Handy–Bessis bounds for a linear rotor in the potential −cos θ − 25 cos³θ − 25 cos⁶θ, with M = 0

A linear rigid rotor at an angle θ to a field has H = J² + V, with V = −cos θ − 25 cos³θ − 25 cos⁶θ, in units of its rotational constant. Its angular momentum about the field is M = 0, and J is not truncated. Bound the lowest level of this sector, E₀.

Bounds, including derived ones, are rounded outwards (lower ones down, upper ones up). Widths and widening factors come from the printed numbers.

Let z = cos θ, with a prime for d/dz. The lowest state has no node, so μₜ = ∫zᵗψ dz are the moments of a positive measure. For a test function h, (H − E)h = R with
  R = (z² − 1)h″ + 2zh′ + (−25z⁶ − 25z³ − z − E)h.
At E = E₀, ∫Rψ dz = 0. Taking h = zᵗ gives
  −25μₜ₊₆ − 25μₜ₊₃ − μₜ₊₁ + [t(t + 1) − E]μₜ − t(t − 1)μₜ₋₂ = 0
With μ₀ = 1, in terms of E, μ₁, μ₂, μ₃, μ₄ and μ₅,
  μ₆ = −0.04E − 0.04μ₁ − μ₃
  μ₇ = 0.08μ₁ − 0.04Eμ₁ − 0.04μ₂ − μ₄
  μ₈ = −0.08 + 0.24μ₂ − 0.04Eμ₂ − 0.04μ₃ − μ₅
  μ₉ = 0.04E − 0.2μ₁ + 1.48μ₃ − 0.04Eμ₃ − 0.04μ₄

Their Hankel matrix must be positive, also when weighted by 1 − z². For instance,
  μ₄μ₆ − μ₅² = −0.04Eμ₄ − 0.04μ₁μ₄ − μ₃μ₄ − μ₅² ≥ 0
Where that fails, some h has R > 0, which the integral above forbids at E₀. At E = −38,
  h = z⁴ − 2z³ + 1.6z² − 0.7z + 0.174
  h′ = 4z³ − 6z² + 3.2z − 0.7
  h″ = 12z² − 12z + 3.2
  R = −25z¹⁰ + 50z⁹ − 40z⁸ − 7.5z⁷ + 45.65z⁶ − 41z⁵ + 77.5z⁴ − 105.95z³ + 59.1z² − 16.174z + 3.412
R is positive for −1 < z < 1. As h > 0 too, the local energy E + R/h exceeds E, and E₀ > −38 (Barta).
At E = −32.8,
  h = z⁸ − 2z⁷ + z⁶ + 0.3z⁵ − 0.54z³ + 0.437z² − 0.1625z + 0.03046
  h′ = 8z⁷ − 14z⁶ + 6z⁵ + 1.5z⁴ − 1.62z² + 0.874z − 0.1625
  h″ = 56z⁶ − 84z⁵ + 30z⁴ + 6z³ − 3.24z + 0.874
  R = −25z¹⁴ + 50z¹³ − 25z¹² − 32.5z¹¹ + 50z¹⁰ − 12.5z⁹ + 88.375z⁸ − 174.5375z⁷ + 31.2385z⁶ + 91.915z⁵ − 25.3975z⁴ − 31.3905z³ + 17.1181z² − 2.44546z + 0.125088
R is positive for −1 < z < 1, with minimum 2.8×10⁻⁴ at z ≈ 0.875. Also h > 0, so E₀ > −32.8.
At E = −30,
  h = −z⁶ + 3z⁴ − 3.4z³ + 1.6z² − 0.5z + 0.126
  h′ = −6z⁵ + 12z³ − 10.2z² + 3.2z − 0.5
  h″ = −30z⁴ + 36z² − 20.4z + 3.2
  R = 25z¹² − 75z¹⁰ + 110z⁹ − 40z⁸ − 61.5z⁷ + 9.85z⁶ − 43z⁵ + 195.9z⁴ − 147.55z³ + 22.1z² + 4.274z + 0.58
R is positive for −1 < z < 1, with minimum 0.0090 at z ≈ 0.923. Here h changes sign at z ≈ 0.675. Kept only where h < 0, so that hR < 0, the test function is a trial state of energy below E, so E₀ < −30.
The table has the best bounds found as more moments are used, each with an exactly checked h. Diagonalization guides the search for E. The interval's width is relative to the first excitation energy in this sector, E₁ − E₀ ≈ 27.3.

moments up to | matrix size | E₀ | width | seconds
z⁶ | 4 | [−52, 8] | 2.2 | 0.03
z⁸ | 5 | [−41, −2] | 1.4 | 0.04
z¹⁰ | 6 | [−36.0, −25] | 0.40 | 0.05
z¹² | 7 | [−33.7, −30.6] | 0.11 | 0.05
z¹⁴ | 8 | [−32.66, −31.93] | 0.027 | 0.05
z¹⁶ | 9 | [−32.39, −32.22] | 0.0062 | 0.07
z²⁰ | 11 | [−32.3063, −32.3011] | 1.9×10⁻⁴ | 0.1
z²⁴ | 13 | [−32.30374, −32.30362] | 4.4×10⁻⁶ | 0.2
z²⁸ | 15 | [−32.3036830, −32.3036812] | 6.6×10⁻⁸ | 0.2

With moments up to z¹⁴: leaving out the matrix weighted by 1 − z² widens the interval to [−77, −30.1], by a factor of 64.

Perturbation theory about the free rotor multiplies its lowest state by 1 + h₁ + h₂ + …, with
  h₁ = (567z + 150z² + 175z³ + 75z⁴ + 50z⁶)/84
Its partial sums, of the terms as rounded, compare with the best bounds on E₀ as follows.

order | energy term | sum | (sum − nearer bound)/(E₁ − E₀)
0 and 1 | −25/7 ≈ −3.57 | −3.57 | 1.1
2 | ≈ −48.92 | −52.49 | −0.74
3 | ≈ −233.89 | −286.38 | −9.3
4 | ≈ −379.93 | −666.31 | −23

Let E* be the lowest level for M = 1. With test functions (1 − z²)^(1/2) h,
  R = (z² − 1)h″ + 4zh′ + (−25z⁶ − 25z³ − z + 2 − E)h
  −25μₜ₊₆ − 25μₜ₊₃ − μₜ₊₁ + [(t + 1)(t + 2) − E]μₜ − t(t − 1)μₜ₋₂ = 0
  μ₆ = 0.08 − 0.04E − 0.04μ₁ − μ₃
  μ₇ = 0.24μ₁ − 0.04Eμ₁ − 0.04μ₂ − μ₄
  μ₈ = −0.08 + 0.48μ₂ − 0.04Eμ₂ − 0.04μ₃ − μ₅
At E = −20,
  h = z⁶ − z⁵ − 0.3z⁴ + 0.5z³ + 0.1z² − 0.18z + 0.06
  h′ = 6z⁵ − 5z⁴ − 1.2z³ + 1.5z² + 0.2z − 0.18
  h″ = 30z⁴ − 20z³ − 3.6z² + 3z + 0.2
  R = −25z¹² + 25z¹¹ + 7.5z¹⁰ − 37.5z⁹ + 22.5z⁸ + 11z⁷ + 63z⁶ − 64.2z⁵ − 41z⁴ + 38.4z³ + 6.98z² − 7.74z + 1.12
R is positive for −1 < z < 1, with minimum 0.011 at z ≈ 0.267. Also h > 0, so E* > −20.
At E = −11,
  h = −z⁶ − 4z⁵ + 4z⁴ − z³ − 0.5z + 0.245
  h′ = −6z⁵ − 20z⁴ + 16z³ − 3z² − 0.5
  h″ = −30z⁴ − 80z³ + 48z² − 6z
  R = 25z¹² + 100z¹¹ − 100z¹⁰ + 50z⁹ + 100z⁸ − 86.5z⁷ − 44.125z⁶ − 216z⁵ + 207.5z⁴ + 42.875z³ − 47.5z² − 2.745z + 3.185
R is positive for −1 < z < 1, with minimum 0.049 at z ≈ 0.816. Here h changes sign at z ≈ 0.468, so E* < −11.
Moments up to z²⁸ put E* in [−15.4929732, −15.4929685], and E* − E₀ in [16.8107080, 16.8107145].